Zero-point energy of HSeF with the exact kinetic energy

In HSeF, let ρ₁ and ρ₂ be the vectors from the central Se to H and F, in units of 1.477 and 1.771 Å, and θ the angle between them. Put uᵢ = 1/|ρᵢ|, zᵢ = 1 − uᵢ and d = cos θ + 0.075. With the commonest isotopes and the centre of mass removed, in cm⁻¹,

H = −7.667∇₁² − 0.2829∇₂² − (0.311∇₁ + 0.2593∇₂)² + V₁ + V₂ + (7.667u₁² + 0.2829u₂²)(2890d² + 280d³) + W,
V₁ = 182000z₁² − 60000z₁³ + 40000z₁⁶,
V₂ = 307000z₂² − 521000z₂³ + 50000000z₂⁶,
W = 6600z₁z₂ + 5000z₁u₁d − 18000z₂u₁d.

The potential was fitted to B3LYP/def2-TZVPP gradients near equilibrium, except for the sixth powers, which were added to keep each Vᵢ above most of its quadratic term. The rounded numbers define H. Bound the lowest of its levels E₀ ≤ E₁ ≤ … with zero angular momentum. All claims are about this model, not about experiment.

Bounds, including any figure marked "at least", are rounded outwards (lower ones down, upper ones up), and the coefficients of inequalities in the safe direction. Gaps and percentages come from the printed bounds.

Three steps lead to a solvable operator below H. The term with the sum of gradients is the central Se atom's kinetic energy, which is nonnegative and is dropped. By Sturm's theorem V₁ ≥ 149000z₁² and V₂ ≥ 253000z₂². And completing squares, 6600z₁z₂ ≥ −1270z₁² − 8580z₂², 5000z₁u₁d ≥ −3400z₁² − 240·7.667u₁²d² and −18000z₂u₁d ≥ −44100z₂² − 240·7.667u₁²d²; the bend on the other bond is lowered by the same 480d², to match.

At zero angular momentum ψ depends only on the lengths ρᵢ and on c = cos θ, and on ρ₁ρ₂ψ each −∇ᵢ² acts as −∂²/∂ρᵢ² + uᵢ²L², with L² = −∂_c(1 − c²)∂_c. What is left therefore separates, since both bonds see the same angular operator L² + 2410d² + 280d³. Its lowest levels λ are at least 48.18 and 144.97, as found in Legendre polynomials with the potential among high degrees replaced by its minimum.

Each bond is then a Kratzer problem k(−∂²/∂ρ² + λu²) + Dz², with levels D(1 − g/n²) for g = D/k and n = v + ½ + √(g + λ + ¼), v = 0, 1, …. For Se–H, k = 7.667 and D = 149000 − 1270 − 3400 = 144330, so g ≈ 18824.8 and the lowest has n − √g ≈ 0.676376 and an energy of at least 1412.56. For Se–F, k = 0.2829 and D = 253000 − 8580 − 44100 = 200320, so g ≈ 708095 and the lowest has n − √g ≈ 0.528776 and an energy of at least 251.51. Adding the two bonds' energies at the same λ, for quanta (v₁, v₂, angular), gives E₀ ≥ 1664.07 from (0, 0, 0), E₁ ≥ 2138.44 from (0, 1, 0), E₂ ≥ 2417.96 from (0, 0, 1) and E₃ ≥ 2611.13 from (0, 2, 0) (100 ms).

That bound on E₀ is 262 under the best upper bound below, or 14% of E₀. In the best trial state below (uncertified), the central atom's kinetic energy accounts for 42 of it, the lowered stretching curves for 133 and the cross terms for 76; the other 11 is gained by relaxing the state.

Now take ρ₁^153.6 exp(−153ρ₁) ρ₂^937.3 exp(−936ρ₂) (1 − cos θ)^28(1 + cos θ)^25 times a polynomial in ρ₁, ρ₂ and cos θ. All integrals are rational multiples of its norm (4.3 s). The Ritz energy ε is an upper bound, and with E₁ ≥ 2138.44 and the variance σ², Temple's lower bound is ε − σ²/(2138.44 − ε), provided that the denominator is positive.

degree | functions | ε | σ² | Temple's bound | gap/E₀
0 | 1 | 1939 | 13250 | 1872 | 3.5%
2 | 10 | 1926.6 | 1783 | 1918.1 | 0.44%
4 | 35 | 1925.99 | 65.26 | 1925.67 | 0.017%
6 | 84 | 1925.971 | 4.708 | 1925.948 | 0.0012%
8 | 165 | 1925.9698 | 0.4418 | 1925.9676 | 0.00011%
10 | 286 | 1925.96965 | 0.05004 | 1925.96940 | 1.3×10⁻⁵%

So 1925.96940 ≤ E₀ ≤ 1925.96965 for HSeF. The harmonic frequencies of this H are 2378.1, 861.0 and 650.9, and half their sum, 1945, is too high by at least 19. The best state has ⟨z₁⟩ = 0.0103, ⟨z₂⟩ = 0.00232 and ⟨d⟩ = −0.0020, uncertified.

Gaps and ratios use the printed bounds unless stated. Intermediate decimals and uncertified values are each rounded from full precision. The final lower bound is the row of degree 10.